Two strictly correlated electrons in a super-Gaussian dot with a Gaussian core

In the continuous plane, two electrons have a density ρ that is the sum of a part ∝ exp(−r²), holding 1, and a part ∝ exp(−r³/125), holding 1. Pairs at distance d repel with w = exp(−d/2)/d. V is the least mean repulsion of any plan, a joint distribution of the two positions with density ρ.

Bounds on the repulsion are rounded outwards (lower ones down, upper ones up). Gaps come from the printed numbers.

The distance is at most r₁ + r₂, with equality on opposite sides of the centre. Its mean is therefore at most ∫rρ ≈ 1·0.8862 + 1·3.692 ≈ 4.578, and as w is falling and convex, V ≥ w(∫rρ) ≥ 0.0221. Convexity also makes it best to match small radii with large ones, since swapping partners brings two distances closer together whenever one pair has both larger radii. With N(r) the mean number within r, the optimal plan has N(r₁) = t and N(r₂) = 2 − t, for t uniform in (0, 1). The two radii meet at r = 1.52.

To bound its energy, cut t into K equal slices. Since w is convex, a pair's mean repulsion in a slice is at least w at its mean distance (Jensen), and at most the chord of w there, drawn across all distances that the positions' ranges allow (w at the least, if they are unbounded). For K = 5, with the chords from unrounded radii:
t | inner radius | outer radius | mean distance | repulsion ≥ | ≤
0 to 0.2 | 0 to 0.460 | 5.16 to ∞ | 0.300 + 6.16 | 0.0061 | 0.0148
0.2 to 0.4 | 0.460 to 0.690 | 4.07 to 5.16 | 0.578 + 4.59 | 0.0146 | 0.0163
0.4 to 0.6 | 0.690 to 0.910 | 3.16 to 4.07 | 0.7993 + 3.612 | 0.0249 | 0.0274
0.6 to 0.8 | 0.910 to 1.16 | 2.20 to 3.16 | 1.031 + 2.683 | 0.0420 | 0.0473
0.8 to 1 | 1.16 to 1.52 | 1.52 to 2.20 | 1.32 + 1.82 | 0.0662 | 0.0730

Averaging over the slices, with the last upper bound standing for V in gap/V:
K | V ≥ | V ≤ | gap/V | time
1 | 0.0221 | 0.3094 | 921% | <0.01 s
2 | 0.0286 | 0.0633 | 111% | <0.01 s
5 | 0.03076 | 0.03576 | 16% | <0.01 s
20 | 0.03115 | 0.03151 | 1.2% | 0.03 s
100 | 0.0311875 | 0.0312059 | 0.059% | 0.1 s
500 | 0.03118921 | 0.03119045 | 0.0040% | 0.7 s

The dual certificate is the Kantorovich potential u, with u′(r) = w′(r + f), where f is the partner's radius, and u(∞) = 0. Then u(r₁) + u(r₂) − w(d) is greatest on the plan, where it equals 0.1442, so V = ∫ρu − 0.1442. Uncertified values:
r | N(r) | f | w(r + f) | u(r) | u(f)
0.098 | 0.010 | 7.80 | 0.0024 | 0.1441 | 0.0025
0.22 | 0.049 | 6.62 | 0.0048 | 0.1439 | 0.0052
0.39 | 0.148 | 5.531 | 0.0087 | 0.1431 | 0.0099
0.58 | 0.301 | 4.57 | 0.0148 | 0.1416 | 0.0174
0.74 | 0.446 | 3.86 | 0.0218 | 0.1396 | 0.0265
0.91 | 0.600 | 3.156 | 0.0322 | 0.1362 | 0.0402
1.1 | 0.755 | 2.418 | 0.0490 | 0.1304 | 0.0628
1.3 | 0.890 | 1.83 | 0.0668 | 0.1210 | 0.0901
1.6 | 1.035 | 1.44 | 0.0719 | 0.1033 | 0.1129
2.7 | 1.303 | 1.025 | 0.0417 | 0.0529 | 0.1330
4.1 | 1.605 | 0.684 | 0.0191 | 0.0230 | 0.1404
5.5 | 1.848 | 0.396 | 0.0089 | 0.0100 | 0.1431